Lowest energy at 8 flux quanta per cell in a rectangular lattice with plane group p2mg

A spinless charge in the infinite plane has H = (−i∇ − A)² + V, with

V = 0.2 C₁ − 0.3 C₂
C₁ = cos y
C₂ = sin x sin y

The coordinates are the phases bᵢ·r of the cell's reciprocal basis, so ∇² = ∂x² + 2∂y², with energies in units of ħ²b₁²/2m. Reciprocal vectors G = (h, j) have integer entries, and |G|² = h² + 2j². Lengths are in units of 1/b₁. The field B = curl A is uniform, and B times the cell's area is 2π × 8. Bound the bottom E₀ of the spectrum.

Bounds are rounded outwards (lower ones down, upper ones up) unless marked ≈, and the factors exp(−X/2) and √(1 − exp(−X)) below are rounded up. Percentages come from the printed numbers.

The cell's area is 4π²/√2, so B ≈ 1.8006326, and without V the Landau levels are (2n + 1)B. Term by term V ≥ −(0.2×1 + 0.3×1) = −0.5, and subdividing the cell proves V ≥ v = −0.361. Hence E₀ ≥ B + v ≥ 1.439. By the diamagnetic inequality, E₀ is also at least its value with no field, which plane waves put above −0.018. To mix the two, let K = (−i∇ − A)² ≥ B and write H = 0.9K + (0.1K + V). The bracket is at least the bottom of −0.1∇² + V, which plane waves put above −0.126. So E₀ ≥ 0.9B − 0.126 ≥ 1.494, better than either.

Let P project on the lowest Landau level. It turns a wave exp(iG·r) into exp(−X/2) times a unitary, with X = |G|²/2B. These are the waves of V and V²:

wave | G² | sum of coefficients' sizes ≤ | X | exp(−X/2) ≤
C₁ | 2 | 1 | 0.5554 | 0.758
C₂ | 3 | 1 | 0.8330 | 0.660
C₃ = cos 2x | 4 | 1 | 1.111 | 0.574
C₄ = cos 2y | 8 | 1 | 2.22 | 0.330
C₅ = sin x sin 2y | 9 | 1 | 2.50 | 0.287
C₆ = cos 2x cos 2y | 12 | 1 | 3.3322 | 0.189

So ‖PVP‖ ≤ 0.2×0.758 + 0.3×0.66 = 0.3496. Each wave leaks out of the level with amplitude √(1 − exp(−X)), so the squared coupling to higher levels is at most (0.2×0.653 + 0.3×0.752)² ≤ 0.1269. It's also at most ‖PV²P‖, and
V² = 0.0425 − 0.0225 C₃ − 0.0025 C₄ − 0.06 C₅ + 0.0225 C₆
makes that at most 0.0425 + 0.0225×0.574 + 0.0025×0.33 + 0.06×0.287 + 0.0225×0.189 ≤ 0.0778. The two blocks of H are at least B − 0.3496 ≥ 1.4510 and 3B + v ≥ 5.0408. The 2×2 matrix with that diagonal and squared coupling 0.0778 gives E₀ ≥ 1.429, which is no improvement. From above, the level's Gaussian state damps each wave by exp(−X). Centred at (1/2, 2/3)π, where C₁ ≈ −0.500 and C₂ ≈ 0.866, it gives E₀ ≤ 1.631.

The unitaries for (1, 0) and (0, 1) commute up to exp(±2πi × 1/8), so they reduce to 8×8 clock and shift matrices, times phases exp(iθ₁) and exp(iθ₂). Now let P keep N levels. At each θ, Ritz's method gives an upper bound. Any E < (2N + 1)B + v is a lower one if no eigenvalue falls below it on subtracting [PV²P − (PVP)²]/[(2N + 1)B + v − E] (Schur). The best state's energy is stationary in θ, so a grid of half-spacing δ misses it by at most ½Σ|V(G)|(|h| + |j|)²δ² ≈ 0.700δ², an allowance that the lower bounds include.

N | (2N + 1)B + v | E₀ ≥ | E₀ ≤ | width/(B − E₀) | allowance for θ | time
1 | 5.04 | 1.5906 | 1.5945 | 1.9% | 3.7×10⁻⁵ | 0.3 s
2 | 8.64 | 1.5920 | 1.5934 | 0.67% | 3.7×10⁻⁵ | 0.4 s
4 | 15.84 | 1.592160 | 1.592212 | 0.025% | 3.7×10⁻⁵ | 0.5 s
8 | 30.25 | 1.592162 | 1.592200 | 0.018% | 3.7×10⁻⁵ | 1.4 s

So 1.592162 ≤ E₀ ≤ 1.592200, and the lattice lowers the energy by between 0.208432 and 0.208471. The lowest level's upper bound alone finds 99% of the proved 0.208432. At other fields:

flux quanta | B | E₀ | B − E₀
0 | 0 | [−0.018, −0.017] | [0.017, 0.018]
4 | 0.9003 | [0.747, 0.748] | [0.152, 0.154]
8 | 1.8006326 | [1.592162, 1.592200] | [0.208432, 0.208471]
16 | 3.6013 | [3.340, 3.342] | [0.259, 0.262]